The head of the 1 ← 0 band of ²⁰⁸Pb³⁷Cl⁺

For the ¹Σ⁺ state of ²⁰⁸Pb³⁷Cl⁺, let ρ = r/(2.358 Å) > 0 be the scaled bond length and z = 1 − 1/ρ. At rotational quantum number J, in cm⁻¹,

H_J = 0.0966(−d²/dρ² + J(J + 1)/ρ²) + V, V = 376200z² − 426000z³ − 437000z⁴ − 1455000z⁵ + 27000000z⁶.

The constant B = 0.0966 belongs to the reduced mass 31.387 u. V was fitted to CCSD(T)/def2-TZVPP energies from 2.16 to 2.68 Å (rms error 1 cm⁻¹ about its unrounded minimum) and made to keep a single well outside that range; the rounded numbers define H_J.

Its eigenvalues are E(v, J), v = 0, 1, …. The R branch has lines R(J) = E(1, J + 1) − E(0, J). Find a J at which they stop rising and turn back, and prove it. All claims are about this model, not about experiment.

Bounds, including derived ones, are rounded outwards (lower ones down, upper ones up). Widths come from the rounded bounds, not all of which are printed.

An uncertified grid solution has rotational constants B₀ = 0.0964428 and B₁ = 0.0961272. With m = J + 1 the lines are then near 379.26 + 0.19257m − 0.0003156m², highest at J ≈ 304.1. The centrifugal term −4Dm³, with D = 0.0966²/376200 = 2.48×10⁻⁸, moves this to 269.6, and the grid's own lines peak at J = 262. A proof needs opposite signs for

R(262) − R(261) = E(1, 263) − E(1, 262) − E(0, 262) + E(0, 261),
R(263) − R(262) = E(1, 264) − E(1, 263) − E(0, 263) + E(0, 262).

Upper bounds alone decide neither. Sharp lower bounds up to v = 1 need a rough one on v = 2. Sturm's theorem gives V ≥ 294000(z + 0.003)² − 13 on z < 1. This Kratzer potential has the exact levels 294000·1.003²·(1 − g/n²) − 13, with g = 294000/0.0966 = 3043478.26 and n = v + ½ + √(g + (J + ½)²). Hence E(2, 261) ≥ 7304.5 (n = 1766.546629), E(2, 262) ≥ 7353 (n = 1766.695145), E(2, 263) ≥ 7401.7 (n = 1766.844216) and E(2, 264) ≥ 7450.5 (n = 1766.993840).

At J = 263, the 2 functions ρ^(1918.5 + k) exp(−1880ρ), k = 0, 1, have Ritz values θ = 6766.470, 7123.488, rounded up. The residuals (H − θᵢ)φᵢ of the Ritz vectors have the Gram matrix

G ≈ [20.28, −7.354; −7.354, 78.99].

The distances to 7401.7 are d = 635.2, 278.2. Lehmann's lower bounds are the eigenvalues of the matrix form of Temple's formula,

θᵢδᵢⱼ − Gᵢⱼ/√(dᵢdⱼ) ≈ [6766.437, 0.017; 0.017, 7123.203],

namely E(0, 263) ≥ 6766.437 and E(1, 263) ≥ 7123.203.

The table's first two rows take their upper bounds from ρ^1918.5 to ρ^1919.5, times exp(−1880ρ), and each later row adds one power at either end. Widths of enclosures are relative to 2B = 0.1932, the spacing of lines near the band's origin. Bounds that are not printed are kept to 7 decimals. Lehmann's times leave out optimizing the Kratzer potential and the exponents.

lower bounds | width of E(0, 263) | width of E(1, 263) | R(262) − R(261) | R(263) − R(262) | time
Kratzer | 9670% | 25100% | [−68, 68] | [−68, 68] | 200 ms
Lehmann, 2 functions | 17% | 148% | [−0.34, 0.33] | [−0.33, 0.33] | 30 ms
Lehmann, 4 functions | 0.049% | 143% | [−0.28, 0.28] | [−0.28, 0.28] | 30 ms
Lehmann, 6 functions | 0.0043% | 0.072% | [0.00009, 0.00040] | [−0.00076, −0.00047] | 40 ms
Lehmann, 8 functions | 0.00010% | 0.0012% | [0.0002410, 0.0002455] | [−0.0006206, −0.0006150] | 40 ms
Lehmann, 10 functions | 5.2×10⁻⁵% | 5.2×10⁻⁵% | [0.0002432, 0.0002436] | [−0.0006179, −0.0006174] | 50 ms

Both signs are first decided with 6 functions. The last row gives

J | E(0, J) | E(1, J + 1) | R(J)
261 | [6668.7979085, 6668.7979086] | [7074.6734796, 7074.6734797] | [405.8755710, 405.8755712]
262 | [6717.5380452, 6717.5380453] | [7123.4138597, 7123.4138598] | [405.8758144, 405.8758146]
263 | [6766.4503425, 6766.4503426] | [7172.3255393, 7172.3255395] | [405.8751967, 405.8751970]

So the R branch of ²⁰⁸Pb³⁷Cl⁺ turns back at J = 262, about 26.6 cm⁻¹ above the band's origin. The rigid estimate 304.1 is 42 lines too late, and the corrected one, 269.6, is 8 lines too late.

Gaps and ratios use the printed bounds unless stated. Intermediate decimals and uncertified values are each rounded from full precision.